One electron on the bare nuclei of CH₄S₂ (SMILES SCS)

The 7 nuclei of CH₄S₂ are fixed by this idealized Z-matrix, in bohr and degrees:
S1
C2 S1 3.4
S3 C2 3.4 S1 110
H4 S1 2.55 C2 96 S3 −55
H5 C2 2.05 S1 110 H4 65
H6 C2 2.05 S1 109 H4 −175
H7 S3 2.55 C2 96 S1 −55
One nonrelativistic electron in ℝ³ has H = −½Δ − Σ Zᵢ/rᵢ in atomic units. We enclose the deepest levels of this ion, CH₄S₂⁴¹⁺.

Bounds are rounded outwards (lower ones down, upper ones up). Percentages come from the printed numbers.

Near a nucleus Z, the other 6 attract by Φ + U₁ + U₂ + …, where the multipole Uₗ has the angular mean square (Mₗrˡ)²/(2l+1), so M₁ is the field. Its 1s level should be near e = −Z²/2 − Φ. Distances are shown rounded, but all sums use them unrounded.
S1: Φ = 6/3.4 + 16/5.57 + 1/2.55 + 1/4.53 + 1/4.51 + 1/5.54 ≈ 5.652, so e ≈ −133.652. The fields, 0.52 from C2, 0.52 from S3, 0.15 from H4, 0.049 from H6 and 2 more, combine to M₁ = 1.11; M₂ = 0.203 and M₃ = 0.058.
S3: Φ = 16/5.57 + 6/3.4 + 1/5.54 + 1/4.50 + 1/4.52 + 1/2.55 ≈ 5.653, so e ≈ −133.653. The fields, 0.52 from C2, 0.52 from S1, 0.15 from H7, 0.049 from H5 and 2 more, combine to M₁ = 1.11; M₂ = 0.203 and M₃ = 0.058.

Cutting space into disjoint balls and their exterior, with Neumann conditions, lowers every level. For a nucleus alone in a ball of radius d, the slopes of hydrogen's regular s and p solutions at Zd give floors, in units of Z²: S (d = 1) has its first two levels above −0.501×256 and −0.126×256; C (d = 0.7) has no level under −0.522×36; H (d = 0.5) has no level under −3.056. In S1's ball the others attract by at most Σ Z/(distance − 1) ≈ 6/2.4 + 16/4.57 + 1/1.55 + 1/3.53 + 1/3.51 + 1/4.54, which rounds up to 7.5. The exterior's potential is harmonic, so it is lowest on some ball's surface. For each ball, here are that attraction, the floors under its first two levels, and the floor under the potential on its surface.
ball | others | first | second | surface
S1, S3 | 7.5 | −135.8 | −39.8 | −23.5
C2 | 13.9 | −32.7 | – | −22.5
H4 (the worst H) | 13.1 | −16.2 | – | −15.1
So at most 2 levels lie under ρ = −39.8, set by S1's second level, and the ground energy is at least −135.8, against −882 for the united atom. The balls tried give no ρ a full hartree above the 1s levels of C, so those aren't enclosed.

With that count, Temple's lower bound lies about σ²/(−39.8 − e) under the energy of a trial function with variance σ². A plain 1s has σ² ≈ M₁²/Z² + 9M₂²/2Z⁴ + 45M₃²/Z⁶. The factor 1 + Σ Uₗ(1/(lZ²) + r/((l+1)Z)), over l ≤ L, cancels those multipoles and gains about 9M₁²/4Z⁴ + 15M₂²/2Z⁶ + 525M₃²/8Z⁸.
S1: σ² ≈ 1.11²/256 + 0.203²/14564 + 0.058²/372827 ≈ 0.0048, and with every remainder bounded it is at most 0.0049, costing 0.0049/93.9 = 5.2×10⁻⁵. Polarizing gains 4.2×10⁻⁵ + 1.8×10⁻⁸ + 5.1×10⁻¹¹, and leaves σ² ≤ 3.1×10⁻⁶, 2.3×10⁻⁸, 1.3×10⁻⁸ for L = 1, 2, 3.
S3: σ² ≈ 1.11²/256 + 0.203²/14564 + 0.058²/372827 ≈ 0.0048, and with every remainder bounded it is at most 0.0049, costing 0.0049/93.9 = 5.2×10⁻⁵. Polarizing gains 4.2×10⁻⁵ + 1.8×10⁻⁸ + 5.1×10⁻¹¹, and leaves σ² ≤ 3.1×10⁻⁶, 2.3×10⁻⁸, 1.3×10⁻⁸ for L = 1, 2, 3.

Lehmann's method treats the 2 functions together: if (H−λ)(H−ρ) is negative on the span of m of them, m levels lie between λ and ρ. Terms between sites are bounded by Cauchy–Schwarz. This and Ritz's upper bounds take 0.2 s of interval arithmetic. The table has each level's enclosure without polarization, its widths before rounding as L grows, and the best enclosure.
level | near | L=0 | widths at L=1, 2, 3 | best | width/Φ
1 | S3 | [−133.653310, −133.653258] | 3×10⁻⁸, 2×10⁻¹⁰, 1×10⁻¹⁰ | [−133.653300890, −133.653300889] | 2×10⁻⁸%
2 | S1 | [−133.652545, −133.652493] | 3×10⁻⁸, 2×10⁻¹⁰, 1×10⁻¹⁰ | [−133.652535256, −133.652535255] | 2×10⁻⁸%

Only the rounding of the Z-matrix makes Φ differ within {S1, S3}, which symmetry would make equivalent. To more digits S3's e is in [−133.6532587, −133.6532586], so level 1 lies between 4.21×10⁻⁵ and 4.23×10⁻⁵ below it. The balls' −135.8 was 1.6% too low.